Frustrating spins 1 on a ring of 8 with second-neighbour bonds

All 8 sites have spin s = 1. H = Σ J Sᵢ·Sⱼ over 16 bonds:
J = 3 on 1–2, 1–8, 4–5, 5–6
J = 1 on 1–3, 1–7, 3–5, 5–7
J = x on 2–3, 2–4, 2–8, 3–4, 4–6, 6–7, 6–8, 7–8
As x rises from 0, bound the first point x* at which the ground state's total spin changes.

Bounds are rounded outwards (lower ones down, upper ones up), and the intercepts and slopes of the states' lines are rounded up. Percentages come from the printed bounds.

Write H = A + xB. For x ≤ 0, Lieb–Mattis applies to the sublattices {1,5} and {2,3,4,6,7,8}, of spins 2×1 = 2 and 6×1 = 6, so S = 4. Let E be the lowest energy with S = 4, and F that of the other 8 sectors. Certified diagonalization (<0.1 s) gives, at x = 0:
S | multiplets | energy ≥ | slope ⟨B⟩ ≤
0 | 91 | −18.001 | −0.249
1 | 232 | −18.359 | 0.140
2 | 280 | −19.072 | 0.883
3 | 238 | −20.061 | 3.673
4 | 154 | −20.952 | 7.212
5 | 76 | −13.322 | 7.617
6 | 28 | −5.201 | 7.386
7 | 7 | 5.227 | 7.964
The one sector left out has energy ≥ 15.999.

Split B into solvable pieces, with S(…) summing spins:
  0.5 S(2,3,4)² ≥ 0; likewise S(6,7,8)²
  S₂·S₈ ≥ −1×(1 + 1) = −2; likewise S₄·S₆
Subtract the squares' s(s+1) terms, 3×2 = 6. So B ≥ −2×2 − 6 = −10. By Weyl, F ≥ −20.061 − 10x while E's state at x = 0 gives E ≤ −20.951 + 7.212x, so x* ≥ 0.89/17.212 ≥ 0.0517.

E and F are concave, so they lie above their chords and below their states' lines ⟨A⟩ + x⟨B⟩. The spin holds while one of E's lines is under F's chords, and has changed once one of F's lines is under E's chords. A coarse scan first finds the spin changed at x = 0.5, so start there.
x = 0.5: E ≥ −17.436 with line −20.841 + 6.812x, and F ≥ −18.784 (S = 2) with line −18.907 + 0.249x.
  −20.951 + 7.212x minus F's chord is −0.89 at 0 and 1.439 at 0.5, so x* ≥ 0.5×0.89/2.329 ≥ 0.191.
  S = 3's line from x = 0, −20.06 + 3.673x, minus E's chord is 0.892 at 0 and −0.7875 at 0.5, so x* ≤ 0.5×0.892/1.6795 ≤ 0.266.
x = 0.25: E ≥ −19.17 with line −20.929 + 7.043x, and F ≥ −19.171 (S = 3) with line −20.03 + 3.442x.
  −20.929 + 7.043x minus F's chord is −0.868 at 0 and 0.00275 at 0.25, so x* ≥ 0.25×0.868/0.87075 ≥ 0.2492.
  −20.03 + 3.442x minus E's chord is 0.0005 at 0.25 and −0.873 at 0.5, so x* ≤ 0.25 + 0.25×0.0005/0.8735 ≤ 0.2502.
x = 0.2496: E ≥ −19.1719 with line −20.9297 + 7.0428x, and F ≥ −19.1718 (S = 3) with line −20.0308 + 3.442x.
  [0, 0.2496] is safe: at worst, at 0.2496, −19.17181 < −19.17180.
  −20.9297 + 7.0428x minus F's chord is −0.00001712 at 0.2496 and 0.002 at 0.25, so x* ≥ 0.2496 + 0.0004×0.00001712/0.00201712 ≥ 0.2496.
  −20.0308 + 3.442x minus E's chord is 0.0002232 at 0.2496 and −0.0003 at 0.25, so x* ≤ 0.2496 + 0.0004×0.0002232/0.0005232 ≤ 0.2498.

So 0.2496 ≤ x* ≤ 0.2498. The width is 0.080% of the lower end, and Weyl's bound reached 21% of that end. To first order in x, S = 3 would cross at (−20.061 + 20.952)/(7.212 − 3.673) ≈ 0.252. Classical spins start to cant near 0.250. Further diagonalization finds a ground state with S = 3 at x = 0.251; S = 2 at x = 0.5; S = 0 at x = 1, 1.5, 2, 3, 5 and 10.